A Coulomb centre in an anisotropic trap

(a) A particle in three dimensions has H = p₁² + (1/4)p₂² + (9/4)p₃² − 2/r + x²/16 + y²/16 + 4z², with ħ = 1 and momenta p₁, p₂, p₃ along x, y, z. Enclose its lowest energy E₀.
(b) As in (a), with H = p₁² + (4/9)p₂² + (9/4)p₃² − 2/r + x²/16 + y²/16 + 4z².

Bounds are rounded outwards (lower ones down, upper ones up). Gaps and percentages come from the rounded numbers as printed.

(a) Split the coefficient of pᵢ² as sᵢ² + tᵢ². Expanding Σ‖(sᵢ∂ᵢ + κxᵢ/r)ψ‖² ≥ 0 gives Σsᵢ²pᵢ² ≥ (κ/r)Σsᵢ(1 − xᵢ²/r²) − κ², and the last sum is at least that of the two smallest sᵢ, so κ can be set to cancel the Coulomb term. The rest of each kinetic term goes to the trap, as t²p² + w²x² ≥ tw.

All of the kinetic energy: s = (1, 1/2, 3/2) needs κ = 2/(1/2 + 1) = 4/3, so E₀ ≥ −16/9 > −1.78.

One share for all axes: s = (4/5, 2/5, 6/5) leaves t = (3/5, 3/10, 9/10), and needs κ = 2/(2/5 + 4/5) = 5/3, so E₀ ≥ −25/9 + 3/20 + 3/40 + 9/5 = −271/360 > −0.76.

A share for each axis: s = (12/13, 1/2, 9/10) leaves t = (5/13, 0, 6/5), and needs κ = 2/(1/2 + 9/10) = 10/7, so E₀ ≥ −100/49 + 5/52 + 12/5 = 5801/12740 > 0.45.

A radial state sees the averages over the axes, (7/6)(−∇² + V) with V = 33r²/28 − 12/(7r); call the bracket's lowest level ε. Take ψ = (1 + 7r/2)φ with φ = e^(−5r/2), so that ψ′/φ = 1 − 35r/4. Averaging over the normalized φ², ⟨rⁿ⁺¹⟩/⟨rⁿ⟩ = (n + 3)/5, so ⟨1/r⟩ = 5/2, ⟨r⟩ = 3/5, ⟨r²⟩ = 12/25, ⟨r³⟩ = 12/25 and ⟨r⁴⟩ = 72/125. Then
  norm = ⟨49r²/4 + 7r + 1⟩ = 147/25 + 21/5 + 1 = 277/25
  kinetic = ⟨1225r²/16 − 35r/2 + 1⟩ = 147/4 − 21/2 + 1 = 109/4
  potential = ⟨231r⁴/16 + 33r³/4 + 33r²/28 − 21r − 12 − 12/(7r)⟩ = 2079/250 + 99/25 + 99/175 − 63/5 − 12 − 30/7 = −4011/250
and ε ≤ (109/4 − 4011/250)/(277/25) = 5603/5540 < 1.02. Hence, from the unrounded value, E₀ ≤ (7/6)ε ≤ 39221/33240 < 1.18.

So 0.45 ≤ E₀ ≤ 1.18, a gap of 25% of the kinetic energy (2.94). Numerically (uncertified) E₀ ≈ 0.928. On the same scale the lower bounds −1.78, −0.76 and 0.45 miss it by 92%, 57% and 16%, and the upper by 8.6%.

(b) All of the kinetic energy: s = (1, 2/3, 3/2) needs κ = 2/(2/3 + 1) = 6/5, so E₀ ≥ −36/25 = −1.44.

One share for all axes: s = (4/5, 8/15, 6/5) leaves t = (3/5, 2/5, 9/10), and needs κ = 2/(8/15 + 4/5) = 3/2, so E₀ ≥ −9/4 + 3/20 + 1/10 + 9/5 = −1/5 = −0.2.

A share for each axis: s = (12/13, 2/3, 9/10) leaves t = (5/13, 0, 6/5), and needs κ = 2/(2/3 + 9/10) = 60/47, so E₀ ≥ −3600/2209 + 5/52 + 12/5 > 0.86.

A radial state sees the averages over the axes, (133/108)(−∇² + V) with V = 297r²/266 − 216/(133r); call the bracket's lowest level ε. Take ψ = (1 + 7r/2)φ with φ = e^(−5r/2), so that ψ′/φ = 1 − 35r/4. Averaging over the normalized φ², ⟨rⁿ⁺¹⟩/⟨rⁿ⟩ = (n + 3)/5, so ⟨1/r⟩ = 5/2, ⟨r⟩ = 3/5, ⟨r²⟩ = 12/25, ⟨r³⟩ = 12/25 and ⟨r⁴⟩ = 72/125. Then
  norm = ⟨49r²/4 + 7r + 1⟩ = 147/25 + 21/5 + 1 = 277/25
  kinetic = ⟨1225r²/16 − 35r/2 + 1⟩ = 147/4 − 21/2 + 1 = 109/4
  potential = ⟨2079r⁴/152 + 297r³/38 + 297r²/266 − 378r/19 − 216/19 − 216/(133r)⟩ = 18711/2375 + 1782/475 + 1782/3325 − 1134/95 − 216/19 − 540/133 = −36099/2375
and ε ≤ (109/4 − 36099/2375)/(277/25) < 1.09. Hence, from the unrounded value, E₀ ≤ (133/108)ε ≤ 801353/598320 < 1.34.

So 0.86 ≤ E₀ ≤ 1.34, a gap of 17% of the kinetic energy (2.82). Numerically (uncertified) E₀ ≈ 1.182. On the same scale the lower bounds −1.44, −0.20 and 0.86 miss it by 93%, 49% and 11%, and the upper by 5.6%.